Moment hierarchy for the mixed-spin (1, 5/2) Heisenberg model on a modulated body-centred cubic lattice, J = (0.6, 1, 1, 0.2)

Spins 1 (A sites) and 5/2 (B sites) sit on an infinite body-centred cubic lattice with a periodic pattern of couplings. Its 3D cell has six sites (A1, A2, B1 to B4), and B1(−1,−1,0) is B1 shifted by (−1,−1,0) cells. Each cell's 24 bonds form four symmetry classes:
class 1, J₁ = 0.6: A1–B1, A1–B1(−1,−1,0), A1–B2, A1–B2(−1,1,0), A2–B3, A2–B3(−1,−1,0), A2–B4, A2–B4(−1,1,0) (making sheets)
class 2, J₂ = 1: B1–B3(1,0,0), B1–B3(0,1,0), B2–B4(0,0,−1), B2–B4(1,1,−1) (making chains)
class 3, J₃ = 1: A1–B1(−1,0,0), A1–B1(0,−1,0), A1–B2(−1,0,0), A1–B2(0,1,0), A2–B3(−1,0,0), A2–B3(0,−1,0), A2–B4(−1,0,0), A2–B4(0,1,0) (making sheets)
class 4, J₄ = 0.2: B1–B3, B1–B3(1,1,0), B2–B4(1,0,−1), B2–B4(0,1,−1) (making chains)
H = Σ J Sᵢ·Sⱼ counts each bond once, with ħ = 1. Bound the ground-state energy per site, e.

Bounds and proved ranges are rounded outwards (lower ends down, upper ends up). Gaps and percentages come from the printed numbers.

Let c₁, c₂, c₃, c₄ be the means of ⟨S·S⟩ over each class. Then e = 0.8 c₁ + (2/3)c₂ + (4/3)c₃ + (2/15)c₄. Squares give a first bound. Their four-spin terms cancel by S×S = iS, and an unbonded pair is given its extreme S·S.
Let S be A1's spin, and L₁ the sum over B1, B1(−1,−1,0), B2, B2(−1,1,0) and L₃ the sum over B1(−1,0,0), B1(0,−1,0), B2(−1,0,0), B2(0,1,0). For U = −16.37 S − 0.55 L₁ − L₃ + iS×(0.55 L₁ + L₃) and V = 16.37 + S·(0.55 L₁ + L₃),
  0 ≤ U†·U + V² = 803.9307 + 53.1135 S·L₁ + 95.22 S·L₃ + 0.9075 L₁² + 3.3 L₁·L₃ + 3L₃².
On average S·L₁ = 4c₁, S·L₃ = 4c₃, L₁² ≤ 110, L₁·L₃ ≤ 100 and L₃² ≤ 110, so 212.454 c₁ + 380.88 c₃ ≥ −1563.7557.
Let S be B1's spin, and L₁ the sum over A1, A1(1,1,0), L₂ the sum over B3(1,0,0), B3(0,1,0), L₃ the sum over A1(1,0,0), A1(0,1,0) and L₄ the sum over B3, B3(1,1,0). For U = −9.16 S − 1.19 L₁ − 2.5 L₂ − 1.8 L₃ − 0.48 L₄ + iS×(0.48 L₁ + L₂ + 0.72 L₃ + 0.19 L₄) and V = 22.9 + S·(0.48 L₁ + L₂ + 0.72 L₃ + 0.19 L₄),
  0 ≤ U†·U + V² = 1258.584 + 51.2056 S·L₁ + 103.92 S·L₂ + 76.032 S·L₃ + 20.7579 S·L₄ + 3.4321 L₁² + 14.35 L₁·L₂ + 10.332 L₁·L₃ + 2.7384 L₁·L₄ + 15L₂² + 21.6 L₂·L₃ + 5.725 L₂·L₄ + 7.776 L₃² + 4.122 L₃·L₄ + 0.546275 L₄².
On average S·L₁ = 2c₁, S·L₂ = 2c₂, S·L₃ = 2c₃, S·L₄ = 2c₄, L₁² ≤ 6, L₁·L₂ ≤ 10, L₁·L₃ ≤ 4, L₁·L₄ ≤ 10, L₂² ≤ 30, L₂·L₃ ≤ 10, L₂·L₄ ≤ 25, L₃² ≤ 6, L₃·L₄ ≤ 10 and L₄² ≤ 30, so 102.4112 c₁ + 207.84 c₂ + 152.064 c₃ + 41.5158 c₄ ≥ −2404.77785.
Multiplying by 0.002219 and 0.003208 and adding gives e ≥ −11.18451 + R, with the remainder R = 0.00003 c₁ − 0.00009 c₂ + 0.00034 c₃ + 0.00016 c₄ (rounded away from zero). Since c₁ ≥ −7/2, c₂ ≤ 25/4, c₃ ≥ −7/2 and c₄ ≥ −35/4, R ≥ −0.00326. So e ≥ −11.1878.

Any state bounds e from above. These repeat a unit along the given cell vectors, perhaps with commuting or disjoint gates on top, so that interval arithmetic can evaluate them on the infinite lattice.
optimized unit | repeated by | e ≤
six unentangled spins | (1,0,0) (0,1,0) (0,0,1) | −10.3333
six spins with 24 commuting gates exp(−iθSᶻSᶻ), one a bond, in local axes | (1,0,0) (0,1,0) (0,0,1) | −10.7593
two 6-site clusters | (1,0,0) (0,2,0) (0,0,1) | −10.5936
two 6-site clusters joined by two 2-site gates | (1,0,0) (0,2,0) (0,1,−1) | −10.6592

The matrix ⟨P†Q⟩ over any list of operators is positive semidefinite in every state. A ground state averaged over symmetries keeps its energy, so entries can be equated under translations and 16 point operations, and many vanish or coincide by spin symmetries and time reversal. Optimizing over the remaining entries, or moments, is a semidefinite program, whose dual certificate is verified in interval arithmetic. Lists are centred on A1 and B1, with 1 included, and reach is the sum of an operator's sites' distances from the centre, in bonds. For example, with A1, B1, B1(−1,0,0) as sites 0 to 2, the matrix's real part, summed over components, includes
P \ Q | S₀ | S₁ | S₂ | iS₀×S₁ | iS₀×S₂
S₀ | 2 | c₁ | c₃ | −c₁ | −c₃
S₁ | c₁ | 35/4 | ⟨S₁·S₂⟩ | c₁ | 0
S₂ | c₃ | ⟨S₁·S₂⟩ | 35/4 | 0 | c₃
iS₀×S₁ | −c₁ | c₁ | 0 | 35/2 − c₁ − ⟨(S₀·S₁)²⟩ | 2⟨S₁·S₂⟩ − Re⟨(S₀·S₁)(S₀·S₂)⟩
iS₀×S₂ | −c₃ | 0 | c₃ | 2⟨S₁·S₂⟩ − Re⟨(S₀·S₁)(S₀·S₂)⟩ | 35/2 − c₃ − ⟨(S₀·S₂)²⟩

rung | operators added (how many at each centre) | moments | e ≥ | relative gap to −10.7593 | uncertified c₁, c₂, c₃, c₄ | seconds
1 | Sᵢ to reach 1 (9+9) | 16 | −15.9244 | 48% | −4.18, −8.75, −4.18, −8.75 | <0.1
2 | Sᵢ to reach 3 (91+91) | 174 | −15.9244 | 48% | −4.18, −8.75, −4.18, −8.75 | 0.1
3 | Sᵢ·Sⱼ on bonds to reach 1 (8+8) | 197 | −15.9244 | 48% | −4.18, −8.75, −4.18, −8.75 | 0.1
4 | Sᵢ×Sⱼ on bonds to reach 1 (8+8) | 197 | −11.0247 | 2.5% | −2.56, −6.90, −2.66, −6.27 | 0.2
5 | rank-2 SᵢSⱼ on bonds to reach 1 (8+8) | 197 | −11.0247 | 2.5% | −2.56, −6.90, −2.66, −6.27 | 0.2
6 | products of spins two steps apart to reach 2 (162+162) | 1369 | −10.8860 | 1.2% | −2.51, −6.85, −2.62, −6.15 | 2
7 | Sᵢ to reach 4 (189+189); Sᵢ·Sⱼ on bonds to reach 3 (64+64); Sᵢ×Sⱼ on bonds to reach 3 (64+64) | 3935 | −10.8622 | 0.96% | −2.51, −6.83, −2.61, −6.13 | 32
Rank 2 is the symmetric traceless part of the tensor product, and pairs two steps apart get all three products. The levels of a bond require c₁ ≥ −3.5, but rungs 1, 2 and 3 have −4.18, −4.18 and −4.18. Rung 4 has −2.56.

Starting from rung 6's −10.8860, each group of operators is either dropped or extended by one shell, and the extensions' gains were used to choose rung 7:
operators | e ≥ if dropped | next reach (how many) | moments | e ≥ if extended
Sᵢ | −13.0512 | 4 (189+189) | 1553 | −10.8644
Sᵢ·Sⱼ on bonds | −10.9562 | 3 (64+64) | 2239 | −10.8860
Sᵢ×Sⱼ on bonds | −10.9562 | 3 (64+64) | 3019 | −10.8813
rank-2 SᵢSⱼ on bonds | −10.8860 | not run | – | –
products of spins two steps apart | −11.0247 | not run | – | –
Dropping Sᵢ costs most, 2.1652 or 1709% of that rung's gap. Of the extensions that were run, that of Sᵢ gains most, 0.0216 or 17% of that rung's gap. Adding Sᵢ×Sⱼ on bonds gained 4.8997 at first, but only 0.0702 of that is lost by dropping them now.

Rung 7 raises the −11.1878 worked out above to −10.8622, with a separate certificate that isn't printed. So −10.8622 ≤ e ≤ −10.7593, which is 0.4260 to 0.5289 below the unentangled state's −10.3333. Quantum Monte Carlo on 1536 sites at temperature 1/20 gives an uncertified −10.8249 ± 0.0020, 36% of the way from the lower bound to the upper. Minimizing and maximizing a mean under rung 6 and e ≤ −10.7593 bounds it too.
symmetry-averaged mean | rung 7, uncertified | best trial state | proved range
c₁ | −2.510 | −2.514 | −2.665 to −2.263
c₂ | −6.832 | −6.702 | −7.072 to −6.472
c₃ | −2.611 | −2.598 | not run
c₄ | −6.135 | −6.128 | −6.655 to −5.358
S·S on A1–B3 (2 steps) | 2.448 | not run | ≥ 2.267
S·S on A1–A1(1,0,0) (2 steps) | 0.969 | not run | ≥ 0.836
S·S on A1–A2 (3 steps) | −0.955 | not run | −1.184 to −0.639
S·S on A1–A2(1,0,0) (3 steps) | −0.958 | not run | not run
S·S on A1–B3(0,0,−1) (4 steps) | 2.385 | not run | not run

At other values of J₄, rung 6 and a state with commuting gates, its repeating unit and angles chosen afresh for each row, give these bounds, beside the rung's uncertified means:
J₄ | e ≥ | e ≤ | relative gap | c₁ | c₂ | c₃ | c₄ | S·S on A1–B3
−0.4 | −8.8337 | −8.5610 | 3.2% | −1.56 | −7.02 | −2.30 | −0.58 | 2.10
−0.2 | −9.3305 | −9.1755 | 1.7% | −2.42 | −7.00 | −2.58 | −5.30 | 2.40
0 | −10.0824 | −9.9535 | 1.3% | −2.49 | −6.92 | −2.61 | −5.88 | 2.44
0.4 | −11.7183 | −11.5857 | 1.1% | −2.53 | −6.78 | −2.62 | −6.32 | 2.46
0.6 | −12.5697 | −12.4279 | 1.1% | −2.53 | −6.72 | −2.62 | −6.44 | 2.46
1 | −14.3113 | −14.1460 | 1.2% | −2.53 | −6.61 | −2.61 | −6.61 | 2.46